Consistent marginals for a spin-½ Heisenberg strip with three sites, two squares and one hexagon per cell

Each cell n ∈ ℤ has spins aₙ, bₙ and cₙ of length ½ (ħ = 1), and

H = Σₙ [aₙ·bₙ + aₙ·cₙ + cₙ·aₙ₊₂ + aₙ·bₙ₊₁ + bₙ·aₙ₊₁].

Bound the ground-state energy per cell, e, by requiring a cluster's density matrix to look translation invariant.

Gaps and percentages come from the printed, rounded numbers, unless stated otherwise.

On the consecutive sites c₁, a₂, b₂, c₂, a₃, b₃, c₃ (written c₁…c₃), sharing each term equally among its copies gives

K = (1/2) (a₂·b₂ + a₃·b₃ + a₂·c₂ + a₃·c₃) + c₁·a₃ + a₂·b₃ + b₂·a₃,

whose translates add up to H. The sectors of K begin at −1.921 for total spin ½ (14 multiplets), −2.0281 for 3/2 (14), −0.756 for 5/2 (6) and 1.25 for 7/2 (1). So e ≥ −2.0281 (bounds are verified and rounded outwards). Averaged over translations, the true state has the same reduced density matrix (marginal) on c₁…c₂ and c₂…c₃, and minimizing ⟨K⟩ under that condition raises the bound to −1.9886. To see what matters, each row below requires one more operator to have the same mean on all its copies in the cluster. Each was picked for its gain and simplicity, from up to 13 tried at that step.

operator | copies' means in the previous optimal density matrix | e ≥ | part of the full gain so far | lost if only this row is dropped (from unrounded values)
cₙ·bₙ₊₁ | 0.243, 0.209 | −2.0182 | 25% | 55%
aₙ·bₙ | −0.30, −0.22 | −2.0084 | 50% | 30%
aₙ·cₙ | −0.39, −0.26 | −1.9946 | 85% | 28%
bₙ·cₙ | 0.211, 0.168 | −1.9895 | 98% | 8%
cₙ·cₙ₊₁ | 0.206, 0.220 | −1.9887 | 99.7% | 2%

The multipliers of these conditions add terms that cancel between translates. Rounded, they give the certificate

K′ = 0.25 a₂·b₂ + 0.75 a₃·b₃ + 0.3 a₂·c₂ + 0.7 a₃·c₃ + c₁·a₃ + a₂·b₃ + b₂·a₃ + 0.6 c₁·b₂ − 0.6 c₂·b₃ + 0.15 b₂·c₂ − 0.15 b₃·c₃ − 0.1 c₁·c₂ + 0.1 c₂·c₃.

The sectors of K′ begin at −1.987 for total spin ½, −1.9889 for 3/2, −0.959 for 5/2 and 1.25 for 7/2. So e ≥ −1.9889. The last row's −1.9887 uses the multipliers before rounding, and the full −1.9886 uses all the conditions, in separate certificates.

Matrix-product states of bond dimension χ give e ≤ −1.460 (χ = 2), −1.631 (χ = 4), −1.677 (χ = 8) and −1.680 (χ = 16 to 32). The best product state found has −1.250, so the correlation energy is about 0.430. The table's three lower bounds impose no condition, equal means for the terms of H, and equal marginals. The gap from the third to −1.680 is given relative to the correlation energy.

best cluster tried of each length | states | no condition | terms of H | marginals | gap | time
c₁…b₃ | 64 | −2.139 | −2.139 | −2.139 | 107% | 0.06 s
c₁…c₃ | 128 | −2.0281 | −2.021 | −1.9886 | 72% | 0.04 s
b₁…c₃ | 256 | −1.947 | −1.940 | −1.920 | 56% | 0.08 s
c₁…b₄ | 512 | −1.889 | −1.749 | −1.732 | 12% | 0.2 s
c₁…c₄ | 1024 | −1.835 | −1.745 | −1.721 | 9.5% | 0.4 s
a₁…b₄ | 2048 | −1.875 | −1.745 | −1.71601 | 8.4% | 1 s
c₁…b₅ | 4096 | −1.812 | −1.727 | −1.710 | 7.0% | 11 s

Hence −1.710 ≤ e ≤ −1.680. The lower bound comes from the marginals on c₁…b₅, by a separate certificate that is not printed. On c₁…b₅, operators outside H close 36% of the gap left at −1.727.

uncertified mean | optimum on 7 spins | on 12 | trial state
aₙ·bₙ | −0.234 | −0.316 | −0.328
aₙ·cₙ | −0.326 | −0.359 | −0.349
cₙ·aₙ₊₂ | −0.400 | −0.359 | −0.349
aₙ·bₙ₊₁ | −0.583 | −0.338 | −0.327
bₙ·aₙ₊₁ | −0.446 | −0.338 | −0.327
cₙ·bₙ₊₁ | 0.216 | 0.241 | 0.241
bₙ·cₙ | 0.176 | 0.219 | 0.219
cₙ·cₙ₊₁ | 0.209 | 0.201 | 0.203

The optimum has entropy 2.23 bits on c₁…c₃ but 2.94 on c₁…c₂, a drop that no translation-invariant state can have. On c₁…b₅ the drop is 0.71 bits.